The magnetization curve of the spin-(½, 2) Heisenberg chain

Each cell n ∈ ℤ has spins aₙ and bₙ of lengths ½ and 2 (ħ = 1), and

H = H₀ − h Sᶻ_total, with H₀ = Σₙ [aₙ·bₙ + bₙ·aₙ₊₁].

Bound M, the ground state's Sᶻ per cell, for h ≥ 0.

Bounds on energies, M and h are rounded outwards (lower ones down, upper ones up). Widths come from the printed bounds.

Let e(h) be the ground-state energy per cell. At h = 3.2, the translates of

K = 0.39 a₁·b₁ + 0.61 a₂·b₂ + 0.61 b₁·a₂ + 0.39 b₂·a₃ − 0.82 aᶻ₁ − 1.56 aᶻ₂ − 0.82 aᶻ₃ − 1.6 bᶻ₁ − 1.6 bᶻ₂

add up to H. The lowest sectors of K begin at −7.27843 for total Sᶻ = 5/2 (20 states), −7.273 for 7/2 (12), −7.219 for 9/2 (5) and −6 for 11/2 (1). So e(3.2) ≥ −7.2785.

Below, L ≤ e comes in the same way from clusters of up to seven spins, with optimized weights. These are separate certificates, which are not printed, and L(3.2) = −7.27522 improves on the bound from K. A matrix-product state with ⟨H₀⟩ ≤ ε and magnetization m (both rounded safely) gives e ≤ U = ε − hm, rounded up. Reversing all spins shows that M ≥ 0 for h > 0. A ground state at h is a trial state at h′, so (h′ − h)M ≤ U(h) − L(h′), and the best h′ on each side gives the last column. A cluster certificate proves M = 2.5 for h > 5.001.

h | ε | m | U | L | proved M
0 | −2.4742 | 1.5 | −2.4742 | −2.4809 | within ±1.51
0.4 | −2.4742 | 1.5 | −3.0742 | −3.0756 | 1.483 to 1.501
0.8 | −2.47427 | 1.5 | −3.67427 | −3.67503 | 1.4966 to 1.5004
1.2 | −2.47427 | 1.5 | −4.27427 | −4.27485 | 1.4983 to 1.5005
1.6 | −2.47427 | 1.5 | −4.87427 | −4.87484 | 1.4990 to 1.5006
2 | −2.47427 | 1.5 | −5.47427 | −5.47489 | 1.4993 to 1.5008
2.4 | −2.47427 | 1.5 | −6.07427 | −6.07485 | 1.4995 to 1.5012
2.8 | −2.47427 | 1.5 | −6.67427 | −6.67493 | 1.4996 to 1.5024
3.2 | −2.47427 | 1.5 | −7.27427 | −7.27522 | 1.4997 to 1.5049
3.6 | −2.4742 | 1.5 | −7.8742 | −7.8762 | 1.499 to 1.577
4 | −1.717 | 1.6931 | −8.4894 | −8.505 | 1.53 to 1.88
4.4 | −0.6852 | 1.9395 | −9.219 | −9.239 | 1.78 to 2.09
4.8 | 0.4585 | 2.1875 | −10.0415 | −10.053 | 2.00 to 2.40
5.2 | 2 | 2.5 | −11 | −11 | 2.5

The trial energy −2.47427 − 1.5h exceeds L(0.4) by at most 0.00133 and L(3.2) by at most 0.00095, so 1.5 − 0.00133/(h − 0.4) ≤ M ≤ 1.5 + 0.00095/(3.2 − h) in between. For 0.9 ≤ h ≤ 2.7, this keeps M within 1.4973 to 1.5019, where 3/2 is 3/5 of saturation. The trial state at h = 0.8 has, averaged over n, ⟨aᶻₙ⟩ = −0.390, ⟨bᶻₙ⟩ = 1.890, ⟨aₙ·bₙ⟩ = −1.237 and ⟨bₙ·aₙ₊₁⟩ = −1.237.

At h = 2, the rows 0.8 and 3.2 give (−3.67503 + 5.47427)/1.2 ≤ M ≤ (−5.47427 + 7.27522)/1.2. That interval depends on the cluster (a run of sites in the order a₁, b₁, a₂, …) as follows. The row a₁…a₃ beats the −7.2785 of K on the same cluster, because K has simple weights in place of the optimal ones.

best of up to three clusters of each length, by the sum of both L | L(0.8) | L(3.2) | M(2) | width, as a part of saturation | time
b₁a₂b₂ | −3.749 | −7.554 | 1.43 to 1.74 | 12% | 0.05 s
a₁…b₂ | −3.701 | −7.301 | 1.477 to 1.523 | 1.8% | 0.1 s
a₁…a₃ | −3.6822 | −7.2778 | 1.4933 to 1.5030 | 0.39% | 0.1 s
a₁…b₃ | −3.6773 | −7.2776 | 1.4974 to 1.5028 | 0.22% | 0.7 s
first table (up to 7 spins) | −3.67503 | −7.27522 | 1.4993 to 1.5008 | 0.060% | 0.9 s

The rounded table can't prove an exactly flat plateau, but it limits how wide one can be. A state of magnetization M has ⟨H₀⟩ ≥ L + hM for every row of the first table. To be a ground state it must lie at or below every trial energy, which is possible only between the fields listed here for chosen values of M.

M | ⟨H₀⟩ ≥ | lowest h | highest h
1/2 | −2.4809 | 0 | (−2.47427 + 2.4809)/(1.5 − 0.5) ≤ 0.01
3/2 | −2.47484 | 0 | (−1.717 + 2.47484)/(1.6931 − 1.5) ≤ 3.93